Building a superpotential for a linear potential with an exponential centre, one function at a time

In the continuum in three dimensions, H = −∇² + V(r) (ħ = 1, mass ½), with V(r) = r − 10e^(−3r). Bound the lowest level E with ℓ = 3 and with ℓ = 6 by factorizing H. Errors are relative to the kinetic energy.

Bounds are rounded outwards (lower ones down, upper ones up). Errors come from the printed numbers, unless stated otherwise.

For ℓ = 3 and any φ(r), let A = d/dr − 4/r + φ. On reduced radial functions H = A†A + L, where L = V + φ′ + 8φ/r − φ², so E ≥ inf L (Barta), as A†A ≥ 0. If the solution of Au = 0 has a finite norm and energy, it gives the upper bound ⟨L⟩. Maximizing inf L is a convex problem. Of 32 candidate terms, each step adds the one that does best and can be rounded and proved in interval arithmetic, with near ties going to the shorter formula. A few of the others, picked by rank, are compared with it, using unrounded and uncertified optima. The tables give each step's bounds, L at a few radii, and the time to round and prove the lower bound. Errors are measured from the middle of the node count's interval.

1. Alone, √r leaves an error of 5.2%. Using √(1 + r) instead would make it 1.5 times as large, and using a constant instead would make it 3.2 times as large. With φ = 0.7√r, L = 5.95/√r + 0.51r − 10e^(−3r) ≥ 4.957, tightest at r ≈ 3.2. Here u = r⁴ exp(−7r^(3/2)/15).
2. Adding r/(4 + r²) removes 97% of the error. That gain would be 97% as large with r e^(−0.5r), under 1% with a constant and under 1% with 1/r. With φ = 0.864√r − 1.334r/(4 + r²), L = 7.344/√r + 0.253504r − 12.006/(4 + r²) + 2.305152r^(3/2)/(4 + r²) + 0.888444r²/(4 + r²)² − 10e^(−3r) ≥ 5.043, tightest at r ≈ 2.3 and 3.9. Here u = r⁴ (4 + r²)^(0.667) exp(−0.576r^(3/2)).
3. Adding r/√(1 + r²) removes 71% of the error. That gain would be 42% as large with r e^(−r²), under 1% with 1/(5 + r) and under 1% with 1/r. With φ = √r − 0.52r/(4 + r²) − 0.44647r/√(1 + r²), L = 8.5/√r − 4.01823/√(1 + r²) + 0.89294r^(3/2)/√(1 + r²) − 0.1993354609r²/(1 + r²) − 4.68/(4 + r²) + 1.04r^(3/2)/(4 + r²) + 0.44647r²/(1 + r²)^(3/2) − 0.4643288r²/((4 + r²)√(1 + r²)) + 0.7696r²/(4 + r²)² − 10e^(−3r) ≥ 5.04492, tightest at r ≈ 2.3 and 4.0.
4. Adding r/√(100 + r²) removes 66% of the error. That gain would be 37% as large with r e^(−r²). With φ = √r − 0.27r/(4 + r²) − 0.5437r/√(1 + r²) + 0.1199r/√(100 + r²), φ′ = 0.5/√r + 0.27(2 + r)(r − 2)/(4 + r²)² − 0.5437/(1 + r²)^(3/2) + 11.99/(100 + r²)^(3/2) and L ≥ 5.04544, tightest at r ≈ 2.5 and 3.9.
5. Adding r e^(−r²) removes 74% of the error. That gain would be 39% as large with r/(100 + r²). With φ = √r − 0.1r/(4 + r²) − 0.6099r/√(1 + r²) + 0.20216r/√(100 + r²) + 0.0132r e^(−r²), φ′ = 0.5/√r + 0.1(2 + r)(r − 2)/(4 + r²)² − 0.6099/(1 + r²)^(3/2) + 20.216/(100 + r²)^(3/2) + 0.0132(1 − 2r²)e^(−r²) and L ≥ 5.045635, tightest at r ≈ 2.8 and 4.6.

A validated node count gives 5.04570426 < E < 5.04570427, with a kinetic energy near 1.69.
step | lower | error | upper | error | L(1) | L(2.5) | L(3.3) | L(4.3) | L(6) | time
1 | 4.957 | 5.2% | 5.0519 | 0.37% | 5.962 | 5.033 | 4.958 | 5.062 | 5.489 | 10 ms
2 | 5.043 | 0.16% | 5.045724 | 0.0012% | 5.195 | 5.0435 | 5.0442 | 5.0442 | 5.0860 | 40 ms
3 | 5.04492 | 0.046% | 5.0457059 | 0.000097% | 5.0875 | 5.04511 | 5.04541 | 5.04510 | 5.0582 | 80 ms
4 | 5.04544 | 0.016% | 5.04570462 | 0.000021% | 5.04825 | 5.04547 | 5.04555 | 5.04555 | 5.05203 | 0.1 s
5 | 5.045635 | 0.0041% | 5.045704301 | 2.1×10⁻⁶% | 5.05008 | 5.045674 | 5.045676 | 5.045653 | 5.04712 | 0.2 s

Refitting without one term multiplies the final unrounded error by 160 (√r), 2.6 (r/(4 + r²)), 22 (r/√(1 + r²)), 8.6 (r/√(100 + r²)) and 3.7 (r e^(−r²)). At step 4 the dual optimum (uncertified), the lowest-energy distribution that these terms can't rule out, puts probabilities 0.023, 0.363 and 0.614 at r ≈ 1.20, 2.46 and 3.97. Its ⟨r⟩ ≈ 3.36 and ⟨V⟩ ≈ 3.35 compare with the true 3.36 and 3.35.

For ℓ = 6, L = V + φ′ + 14φ/r − φ².

1. Alone, √r leaves an error of 3.3%. Using √(1 + r) instead would make it 1.4 times as large, and using r/√(1 + r²) instead would make it 3.0 times as large. With φ = 0.7√r, L = 10.15/√r + 0.51r − 10e^(−3r) ≥ 7.078, tightest at r ≈ 4.6. Here u = r⁷ exp(−7r^(3/2)/15).
2. Adding r e^(−0.5r) removes 95% of the error. That gain would be 99% as large with r/(400 + r²). With φ = 0.788√r − 0.422r e^(−0.5r), L = 11.426/√r + 0.379056r − 6.33e^(−0.5r) + 0.211r e^(−0.5r) + 0.665072r^(3/2) e^(−0.5r) − 0.178084r²e^(−r) − 10e^(−3r) ≥ 7.1522, tightest at r ≈ 3.2 and 5.2. Here u = r⁷ exp(−197r^(3/2)/375 − 1.688e^(−0.5r) − 0.844r e^(−0.5r)).
3. Adding r/√(1 + r²) removes 67% of the error. That gain would be 92% as large with r/(400 + r²). With φ = √r − 0.098r e^(−0.5r) − 0.6172r/√(1 + r²), L = 14.5/√r − 9.258/√(1 + r²) + 1.2344r^(3/2)/√(1 + r²) − 1.47e^(−0.5r) + 0.049r e^(−0.5r) + 0.196r^(3/2) e^(−0.5r) − 0.38093584r²/(1 + r²) − 0.1209712r²e^(−0.5r)/√(1 + r²) + 0.6172r²/(1 + r²)^(3/2) − 0.009604r²e^(−r) − 10e^(−3r) ≥ 7.1546, tightest at r ≈ 3.1 and 5.2.

A validated node count gives 7.15576260 < E < 7.15576261, with a kinetic energy near 2.39.
step | lower | error | upper | error | L(3) | L(3.8) | L(4.7) | L(5.7) | L(7) | time
1 | 7.078 | 3.3% | 7.1618 | 0.25% | 7.389 | 7.145 | 7.079 | 7.158 | 7.406 | 10 ms
2 | 7.1522 | 0.15% | 7.155818 | 0.0023% | 7.1529 | 7.1542 | 7.1534 | 7.1540 | 7.1895 | 50 ms
3 | 7.1546 | 0.049% | 7.1557677 | 0.00021% | 7.1548 | 7.1554 | 7.1549 | 7.1553 | 7.1664 | 70 ms

At step 3 the dual optimum (uncertified), the lowest-energy distribution that these terms can't rule out, puts probabilities 0.18 and 0.82 at r ≈ 3.06 and 5.15. Its ⟨r⟩ ≈ 4.77 and ⟨V⟩ ≈ 4.77 compare with the true 4.77 and 4.77.

These factorizations alone put the excitation energy between 2.1088 and 2.1102.